The three lowest ¹S levels of Ar¹⁴⁺, by Lehmann's method

Ar¹⁴⁺ has four electrons around a clamped point nucleus of charge Z = 18. In the continuum, H = Σᵢ(pᵢ²/2 − 18/rᵢ) + Σᵢ<ⱼ 1/rᵢⱼ hartree. The sector ¹S has spin 0, L = 0 and even parity, with multiplets at E₁ ≤ E₂ ≤ …. Enclose E₁, E₂ and E₃.

Bounds and ranges are rounded outwards (lower ends down, upper ends up), with c and η rounded up. Gaps and the last table's ranges come from the printed numbers.

For a large nuclear charge Z, first-order perturbation theory gives:
order as Z → ∞ | configuration | energy | at Z = 18
1 | 94.9% 1s²2s² and 5.1% 1s²2p² | −(5/4)Z² + 1.5593Z | −376.93
2 | 94.9% 1s²2p² and 5.1% 1s²2s² | −(5/4)Z² + 1.7906Z | −372.77
3 | 96.4% 1s²2s3s and 3.6% 1s²2p3p | −(85/72)Z² + 1.3030Z | −359.05
4 | 96.4% 1s²2p3p and 3.6% 1s²2s3s | −(85/72)Z² + 1.4300Z | −356.76

Lehmann's method needs a proved count of the ¹S levels below some ρ. Bazley's inequality 1/r₁₂ ≥ P(P r₁₂ P)⁻¹P gives solvable Hamiltonians below H, where P projects on pairs from a set of hydrogenic and compact Slater-type orbitals. All omitted orbitals of each l are lowered to the first of them (marked ≥) and feel no repulsion, so the lowest state that uses one is infinitely degenerate, and caps every bound.
orbitals | states | cap (core + omitted orbitals) | E₁ ≥ | E₂ ≥ | E₃ ≥ | E₄ ≥
no repulsion | – | – | −405 | −405 | −382.5 | −382.5
1s–3s, 2p–3p | 34 | ²S + ≥4s at −360.002 | −382.163 | −379.246 | −363.754 | −362.187
1s–4s, 2p–4p + 2 compact | 336 | ²S + ≥5s at −354.095 | −379.441 | −376.775 | −361.256 | −359.803
1s–4s, 2p–4p + 5 compact | 963 | ²S + ≥5s at −353.549 | −378.673 | −375.848 | −360.613 | −359.054
1s–4s, 2p–4p + 9 compact | 2758 | ²S + ≥5s at −353.342 | −378.346 | −375.315 | −360.328 | −358.654
1s–4s, 2p–4p + 14 compact | 7835 | ²S + ≥5s at −353.224 | −378.147 | −374.983 | −360.118 | −358.422
1s–4s, 2p–4p + 25 compact | 45453 | ²S + ≥5s at −353.139 | −378.014 | −374.573 | −359.979 | −358.179

From above, 500 Gaussians exp(−Σ aᵢⱼ rᵢ·rⱼ), projected on ¹S, give E₁ ≤ −377.8126, E₂ ≤ −374.1716 and E₃ ≤ −359.766. E₁ and E₂ are at least 3.2 apart; E₂ and E₃ are at least 14 apart; E₃ and E₄ are at least 1.5 apart. So exactly three levels lie below ρ = −358.179.

If (H − x)(H − ρ)/(H + c) is negative on a j-dimensional trial space, with H + c > 0, at least j levels lie between x and ρ. For normalized Ritz vectors ψᵢ with values Uᵢ, the inverse is needed only on Rᵢ = (H − Uᵢ)ψᵢ, and only from above (Goerisch). Split H into kinetic and potential energy, T + V. In this sector H ≥ −378.014, so a dilation gives 0.81T + V ≥ −378.014/0.81. Hence H + c ≥ 0.19(T + 40) for c = 475 ≥ 0.19 × 40 + 378.014/0.81. Heat kernels then give a matrix η ≥ ⟨Rᵢ,(T + 40)⁻¹Rⱼ⟩. As (ρ + c)/0.19 ≤ 615, level i loses about 615ηᵢᵢ/(ρ − Uᵢ) while that is well below the spacings. Otherwise a higher vector's loss can drag down the levels beneath it. The proved bounds solve the whole 3×3 problem, in ball arithmetic.
25 Gaussians (4.7 s):
  U₁ = −377.236, ‖R₁‖² = 17400, η₁₁ = 0.446, proved E₁ ≥ −444.7
  U₂ = −372.906, ‖R₂‖² = 27800, η₂₂ = 0.945, proved E₂ ≥ −401.8
  U₃ = −359.094, ‖R₃‖² = 16700, η₃₃ = 0.487, proved E₃ ≥ −389.3
70 Gaussians (16 s):
  U₁ = −377.747, ‖R₁‖² = 8790, η₁₁ = 0.0573, proved E₁ ≥ −387.33
  U₂ = −374.012, ‖R₂‖² = 9280, η₂₂ = 0.140, proved E₂ ≥ −379.92
  U₃ = −359.642, ‖R₃‖² = 8590, η₃₃ = 0.0866, proved E₃ ≥ −378.7
200 Gaussians (110 s):
  U₁ = −377.807, ‖R₁‖² = 3030, loss ≈ 615 × 0.00521/19.6 = 0.16, proved E₁ ≥ −377.973
  U₂ = −374.161, ‖R₂‖² = 3370, loss ≈ 615 × 0.0108/16.0 = 0.42, proved E₂ ≥ −374.572
  U₃ = −359.757, ‖R₃‖² = 3090, loss ≈ 615 × 0.00867/1.58 = 3.4, proved E₃ ≥ −363.04
500 Gaussians (630 s):
  U₁ = −377.8126, ‖R₁‖² = 785, loss ≈ 615 × 5.09×10⁻⁴/19.6 = 0.016, proved E₁ ≥ −377.8286
  U₂ = −374.1716, ‖R₂‖² = 1170, loss ≈ 615 × 0.00123/16.0 = 0.047, proved E₂ ≥ −374.2188
  U₃ = −359.766, ‖R₃‖² = 1120, loss ≈ 615 × 8.85×10⁻⁴/1.59 = 0.34, proved E₃ ≥ −360.108

Lower bounds with 500 Gaussians, and gaps relative to binding energies of about 31.3, 27.7 and 13.3:
method | E₁ | E₂ | E₃
comparison Hamiltonian | −378.014 (0.64%) | −374.573 (1.4%) | −359.979 (1.6%)
Lehmann without the weight 1/(H + c) | −1071 (2200%) | −447.4 (264%) | −413.7 (406%)
one vector, ρ = the next comparison level | −377.8900 (0.25%) | −374.2240 (0.19%) | −360.108 (2.6%)
one vector, ρ = the bound just proved for the level above | −377.8831 (0.23%) | −374.2244 (0.19%) | −360.108 (2.6%)
all three vectors together | −377.8286 (0.051%) | −374.2188 (0.17%) | −360.108 (2.6%)
For E₁, moving ρ from −374.573 to −358.179 by including the higher vectors narrows the gap by a factor of 4.8.

The ¹S continuum starts at the lowest ²S level of Ar¹⁵⁺, which a separate calculation puts in [−346.500, −346.498]. The best enclosures follow, with each binding energy also written as 112.5/ν². The last two columns are the trial states', and uncertified.
i | Eᵢ | Eᵢ − E₁ | binding | ν | ⟨Σrᵢ⟩ | repulsion
1 | [−377.8286, −377.8126] | 0 | [31.312, 31.331] | [1.89491, 1.89549] | 0.893 | 26.30
2 | [−374.2188, −374.1716] | [3.593, 3.657] | [27.671, 27.721] | [2.0145, 2.0164] | 0.813 | 29.41
3 | [−359.979, −359.766] | [17.83, 18.07] | [13.26, 13.49] | [2.887, 2.913] | 1.37 | 22.01